The transverse-field Ising model on a polyhedron of 7 triangles and 3 pentagons, at Γ = 2

With Pauli matrices on 10 sites, H = C − Γ Σ Xᵢ and C = Σ J ZᵢZⱼ over 18 bonds:
J = 1 on the path 1–2–…–10, 1–5, 1–9, 2–4, 2–5, 3–8, 4–6, 7–9, 7–10, 8–10
Bound the lowest energy E₀.

Bounds are rounded outwards (lower ones down, upper ones up), and the values g(b) are rounded down before they are summed. Errors come from the printed bounds.

C is least, −8, in 18 configurations, such as {1,4,7,8} down, which frustrates 2–3, 2–5, 5–6, 7–8, 9–10. So −8 − 10×2 = −28 ≤ E₀ ≤ −20, the energy with every X = 1. Give each site half of its bonds' energy, of size at most ½Σ|J|. Xᵢ anticommutes with that, so E₀ ≥ −4×√(2² + 1.5²) − 6×√(2² + 2²) ≥ −26.971. That ignores frustration. Sharing out only 0.55C, and bounding the rest by C's minimum, E₀ ≥ −0.45×8 − 4×√(2² + 0.825²) − 6×√(2² + 1.1²) ≥ −25.950.

No off-diagonal element is positive, so E₀ ≥ min Hψ/ψ over configurations, for any ψ > 0 (Barta). Take ψ = r^(C/2) with r = 0.821. If flipping site i raises C by 2bᵢ, then Hψ/ψ = Σ g(bᵢ) with g(b) = −b/2 − 2×0.821ᵇ, which is at least −2.909 at b = 4, −2.607 at 3, −2.349 at 2, −2.142 at 1, −2 at 0, −1.937 at −1, −1.968 at −2, −2.115 at −3, −2.403 at −4. The worst configuration at each value of C:
C | configurations | down spins of the worst | Hψ/ψ
−8 | 18 | {1,4,7,8} | g(4) + g(3) + 3g(2) + 3g(1) + 2g(0) ≥ −22.989
−6 | 86 | {1,3,4,5,7} | 2g(4) + g(3) + 2g(1) + 4g(0) + g(−1) ≥ −22.646
−4 | 162 | {1,4,7} | 2g(4) + g(3) + g(1) + 3g(0) + 2g(−1) + g(−2) ≥ −22.409
−2 | 192 | {4,7,8} | g(4) + 2g(2) + 3g(1) + g(0) + 2g(−2) + g(−3) ≥ −22.084
0 | 196 | {1,7,8} | g(3) + 3g(2) + g(1) + 2g(−1) + 2g(−2) + g(−4) ≥ −22.009
2 | 150 | {1,3,4} | g(3) + 2g(2) + g(1) + g(0) + g(−1) + 2g(−2) + g(−3) + g(−4) ≥ −21.838
4 | 84 | {1,4} | g(4) + g(3) + 2g(0) + 2g(−1) + g(−2) + g(−3) + 2g(−4) ≥ −22.279
6 | 64 | {2,4} | 2g(2) + g(1) + g(0) + 2g(−1) + g(−3) + 3g(−4) ≥ −22.038
8 | 42 | {1…8} | g(2) + g(1) + 2g(0) + g(−1) + 2g(−3) + 3g(−4) ≥ −21.867
10 | 18 | {2} | g(4) + 2g(−1) + 2g(−2) + 2g(−3) + 3g(−4) ≥ −22.158
12 | 10 | {1} | g(3) + 3g(−2) + 3g(−3) + 3g(−4) ≥ −22.065
18 | 2 | {} | 4g(−3) + 6g(−4) ≥ −22.878
So Barta's bound is E₀ ≥ −22.989.

The eigenvector certifies −21.74914 ≤ E₀ ≤ −21.74913. It has mean X ≈ 0.93, and weight ≈ 0.088 on the 18 minima of C. Optimized Barta and Rayleigh bounds, with sizes counted after symmetry, and errors from that upper end relative to the 1.74913 that it gains below −20:
  log ψ ∝ C (1 parameter): −22.972 (70%) and −21.717 (1.8%)
  a weight per bond (5 parameters): −22.593 (48%) and −21.726 (1.3%)
  + ZᵢZⱼ at distance 2 (10 parameters): −22.000 (14%) and −21.7471 (0.12%)
  + all ZᵢZⱼ (12 parameters): −21.895 (8.3%) and −21.74847 (0.038%)
  + any function of each bᵢ (18 parameters): −21.785 (2.1%) and −21.74908 (<0.01%)
Minimizing ⟨H⟩ subject only to ⟨O†O⟩ ≥ 0 needs no enumeration. It gives −21.839 (5.1%; 40 moments) with O spanned by 1 and single Paulis, −21.839 (5.1%; 91 moments) with bond ZZ too and −21.7518 (0.15%; 573 moments, 0.5 s) with all bond strings.

The two simple lower bounds at other fields, each retuned, with wC shared out among the sites and the rest bounded by C's minimum:
Γ | w | anticommutation ≥ | r | Barta ≥ | E₀ ≤
0.25 | 0.05 | −10.26 | 0.523 | −9.16 | −8.55
1 | 0.25 | −16.99 | 0.724 | −14.40 | −12.97
3 | 0.8 | −34.93 | 0.8672 | −32.23 | −31.25
10 | 1 | −101.64 | 0.9534 | −100.80 | −100.42